Checking a proposed bound for the Ising model in a tilted field on a triangle with a tail

Each site has a spin ½ with Pauli matrices X, Y, Z, and a string is a product of these. A bound on the lowest eigenvalue E₀ is claimed by adding the numbered lines. Is the proof sound, and is the claim true?
  (a) H = Z₁Z₂ + Z₁Z₃ + Z₂Z₃ + Z₃Z₄ − X₁ − X₂ − X₃ − X₄ − Z₁ − Z₂ − Z₃ − Z₄
    (1) Z₃Z₄ − Z₃ − Z₄ ≥ −1, as the strings commute, and their product keeps the three terms from all being negative
    (2) Z₁Z₂ + Z₁Z₃ + Z₂Z₃ ≥ −1, as one term is frustrated
    (3) −X₁ − Z₁ ≥ −√2, as these anticommute
    (4) −X₂ − Z₂ ≥ −√2, as these anticommute
    (5) −X₃ ≥ −1
    (6) −X₄ ≥ −1
    Claim: E₀ ≥ −4 − 2√2
  (b) H = −3Z₁Z₂ − 3Z₁Z₃ − 3Z₂Z₃ − 3Z₃Z₄ − 4X₁ − 4X₂ − 4X₃ − 4X₄ − Z₁ − Z₂ − Z₃ − Z₄
    (1) −4X₁ − 3Z₁Z₂ ≥ −5, as these anticommute
    (2) −Z₁ ≥ −1
    (3) −4X₂ − 3Z₂Z₃ ≥ −5, as these anticommute
    (4) −Z₂ ≥ −1
    (5) −4X₃ − 3Z₁Z₃ ≥ −5, as these anticommute
    (6) −Z₃ ≥ −1
    (7) −4X₄ − 3Z₃Z₄ ≥ −5, as these anticommute
    Claim: E₀ ≥ −23
  (c) H = −Z₁Z₂ − Z₁Z₃ − Z₂Z₃ − Z₃Z₄ − 5X₁ − 5X₂ − 2X₃ − 2X₄ − Z₁ − Z₂ − Z₃ − 2Z₄
    (1) −5X₁ − Z₁ − Z₁Z₂ ≥ −3√3, as these anticommute
    (2) −5X₂ − Z₂ ≥ −√26, as these anticommute
    (3) −2X₃ − Z₃ ≥ −√5, as these anticommute
    (4) −Z₁Z₃ ≥ −1
    (5) −Z₂Z₃ ≥ −1
    (6) −2X₄ − 2Z₄ ≥ −2√2, as these anticommute
    (7) −Z₃Z₄ ≥ −1
    Claim: E₀ ≥ −3 − 2√2 − 3√3 − √5 − √26

Proved bounds are rounded outwards (lower ones down, upper ones up). Percentages come from the rounded numbers as printed.

(a) Line by line:
(1) (Z₃Z₄)(−Z₃) = −Z₄, so when the first two terms are negative the third is positive. The cheapest term to give up leaves −1.
(2) (Z₁Z₂)(Z₁Z₃) = Z₂Z₃, so when the first two terms are negative the third is positive. The cheapest term to give up leaves −1.
(3) (−X₁ − Z₁)² = 2, so the minimum is −√2.
(4) (−X₂ − Z₂)² = 2, so the minimum is −√2.
(5) (−X₃)² = 1, so the minimum is −1.
(6) (−X₄)² = 1, so the minimum is −1.
The left sides add up to H. So the proof is sound, and E₀ ≥ −4 − 2√2 ≥ −6.8285.

For an upper bound, take these blocks side by side (unnormalized, with Z = 1 on ↑):
  2|↑↑↑⟩ + 6|↑↑↓⟩ + 2|↑↓↑⟩ + 3|↑↓↓⟩ + 2|↓↑↑⟩ + 3|↓↑↓⟩ + |↓↓↑⟩ + |↓↓↓⟩ on sites 1, 2 and 3, with ⟨X₁⟩ = ⟨X₂⟩ = 27/34, ⟨Z₁⟩ = ⟨Z₂⟩ = 19/34, ⟨X₃⟩ = 25/34, ⟨Z₃⟩ = −21/34, ⟨Z₁Z₂⟩ = 4/17, ⟨Z₁Z₃⟩ = ⟨Z₂Z₃⟩ = −8/17
  3|↑⟩ + |↓⟩ on site 4, with ⟨X₄⟩ = 3/5, ⟨Z₄⟩ = 4/5
A term's mean is the product of its parts' means in the blocks. This gives ⟨H⟩ = 4/17 − 8/17 − 8/17 + (−21/34)·(4/5) − 27/34 − 27/34 − 25/34 − 3/5 − 19/34 − 19/34 + 21/34 − 4/5 = −461/85 ≤ −5.4235.

Hence −6.8285 ≤ E₀ ≤ −5.4235, a gap of 26% of the trial energy's depth below the spectrum's mean (at 0). Numerically (uncertified) E₀ ≈ −5.5028, so the lower bound has 94% of the slack.

(b) Line by line:
(1) (−4X₁ − 3Z₁Z₂)² = 25, so the minimum is −5.
(2) (−Z₁)² = 1, so the minimum is −1.
(3) (−4X₂ − 3Z₂Z₃)² = 25, so the minimum is −5.
(4) (−Z₂)² = 1, so the minimum is −1.
(5) (−4X₃ − 3Z₁Z₃)² = 25, so the minimum is −5.
(6) (−Z₃)² = 1, so the minimum is −1.
(7) (−4X₄ − 3Z₃Z₄)² = 25, so the minimum is −5.
The left sides add up to H − (−Z₄), not to H. With the missing term bounded by its size, the argument proves only E₀ ≥ −5 − 1 − 5 − 1 − 5 − 1 − 5 − 1 = −24, against the claimed −23.

For an upper bound, take these blocks side by side:
  7|↑↑⟩ + 2|↑↓⟩ + 2|↓↑⟩ + |↓↓⟩ on sites 1 and 2, with ⟨X₁⟩ = ⟨X₂⟩ = 16/29, ⟨Z₁⟩ = ⟨Z₂⟩ = 24/29, ⟨Z₁Z₂⟩ = 21/29
  5|↑↑⟩ + 2|↑↓⟩ + |↓↑⟩ + |↓↓⟩ on sites 3 and 4, with ⟨X₃⟩ = 14/31, ⟨Z₃⟩ = 27/31, ⟨X₄⟩ = 22/31, ⟨Z₄⟩ = ⟨Z₃Z₄⟩ = 21/31
This gives ⟨H⟩ = −3·(21/29) − 3·(24/29)·(27/31) − 3·(24/29)·(27/31) − 3·(21/31) − 4·(16/29) − 4·(16/29) − 4·(14/31) − 4·(22/31) − 24/29 − 24/29 − 27/31 − 21/31 ≤ −20.7919. That does not contradict the claim.

On any set of mutually anticommuting strings P, Σ⟨P⟩² ≤ 1, because the operator Σ⟨P⟩P has the mean Σ⟨P⟩² and squares to that same number. These inequalities can be added with weights. The weighted sets
  1 × {X₁, Z₁}
  1 × {X₂, Z₂}
  3 × {Z₁Z₂, X₁}
  1 × {X₃, Z₃}
  3 × {Z₁Z₃, X₃}
  3 × {Z₂Z₃, X₂}
  1 × {X₄, Z₄}
  3 × {Z₃Z₄, X₄}
add up to 3⟨Z₁Z₂⟩² + 3⟨Z₁Z₃⟩² + 3⟨Z₂Z₃⟩² + 3⟨Z₃Z₄⟩² + 4⟨X₁⟩² + 4⟨X₂⟩² + 4⟨X₃⟩² + 4⟨X₄⟩² + ⟨Z₁⟩² + ⟨Z₂⟩² + ⟨Z₃⟩² + ⟨Z₄⟩² ≤ 16. By Cauchy–Schwarz, with each squared coupling divided by its coefficient in that sum,
  ⟨H⟩² ≤ 16·(9/3 + 9/3 + 9/3 + 9/3 + 16/4 + 16/4 + 16/4 + 16/4 + 1 + 1 + 1 + 1) = 512,
so E₀ ≥ −16√2 ≥ −22.6275. The claim is true, though its proof was not sound.

Hence −22.6275 ≤ E₀ ≤ −20.7919, a gap of 8.8% of the trial energy's depth below the spectrum's mean (at 0). Numerically E₀ ≈ −20.9684, so the lower bound has 90% of the slack.

(c) Line by line:
(1) Z₁ and Z₁Z₂ commute, and leave the cross term 2(−Z₁)(−Z₁Z₂) = 2Z₂. The square is 27 + 2Z₂, so the minimum is −√29, not −3√3.
(2) (−5X₂ − Z₂)² = 26, so the minimum is −√26.
(3) (−2X₃ − Z₃)² = 5, so the minimum is −√5.
(4) (−Z₁Z₃)² = 1, so the minimum is −1.
(5) (−Z₂Z₃)² = 1, so the minimum is −1.
(6) (−2X₄ − 2Z₄)² = 8, so the minimum is −2√2.
(7) (−Z₃Z₄)² = 1, so the minimum is −1.
The left sides add up to H. With line (1) corrected, the argument proves only E₀ ≥ −√29 − √26 − √5 − 1 − 1 − 2√2 − 1 = −3 − 2√2 − √5 − √26 − √29 ≥ −18.5487, against the claimed −3 − 2√2 − 3√3 − √5 − √26 ≈ −18.3597.

For an upper bound, take these blocks side by side:
  5|↑↑⟩ + 3|↑↓⟩ + 3|↓↑⟩ + 2|↓↓⟩ on sites 1 and 2, with ⟨X₁⟩ = ⟨X₂⟩ = 42/47, ⟨Z₁⟩ = ⟨Z₂⟩ = 21/47, ⟨Z₁Z₂⟩ = 11/47
  6|↑↑⟩ + 2|↑↓⟩ + 2|↓↑⟩ + |↓↓⟩ on sites 3 and 4, with ⟨X₃⟩ = ⟨X₄⟩ = 28/45, ⟨Z₃⟩ = ⟨Z₄⟩ = 7/9, ⟨Z₃Z₄⟩ = 29/45
This gives ⟨H⟩ = −11/47 − (21/47)·(7/9) − (21/47)·(7/9) − 29/45 − 5·(42/47) − 5·(42/47) − 2·(28/45) − 2·(28/45) − 21/47 − 21/47 − 7/9 − 2·(7/9) = −3813/235 ≤ −16.2255. That does not contradict the claim.

The weighted sets
  3 × {X₁, Z₁}
  3 × {X₂, Z₂}
  2 × {Z₁Z₂, X₁}
  2 × {Z₁Z₂, X₂}
  2 × {X₃, Z₃}
  3 × {Z₁Z₃, X₁}
  3 × {Z₂Z₃, X₂}
  4 × {X₄, Z₄}
  2 × {Z₃Z₄, X₃}
add up to 4⟨Z₁Z₂⟩² + 3⟨Z₁Z₃⟩² + 3⟨Z₂Z₃⟩² + 2⟨Z₃Z₄⟩² + 8⟨X₁⟩² + 8⟨X₂⟩² + 4⟨X₃⟩² + 4⟨X₄⟩² + 3⟨Z₁⟩² + 3⟨Z₂⟩² + 2⟨Z₃⟩² + 4⟨Z₄⟩² ≤ 24. By Cauchy–Schwarz,
  ⟨H⟩² ≤ 24·(1/4 + 1/3 + 1/3 + 1/2 + 25/8 + 25/8 + 4/4 + 4/4 + 1/3 + 1/3 + 1/2 + 4/4) = 284,
so E₀ ≥ −2√71 ≥ −16.8523. The claim is true, though its proof was not sound.

Hence −16.8523 ≤ E₀ ≤ −16.2255, a gap of 3.9% of the trial energy's depth below the spectrum's mean (at 0). Numerically E₀ ≈ −16.3017, so the lower bound has 88% of the slack.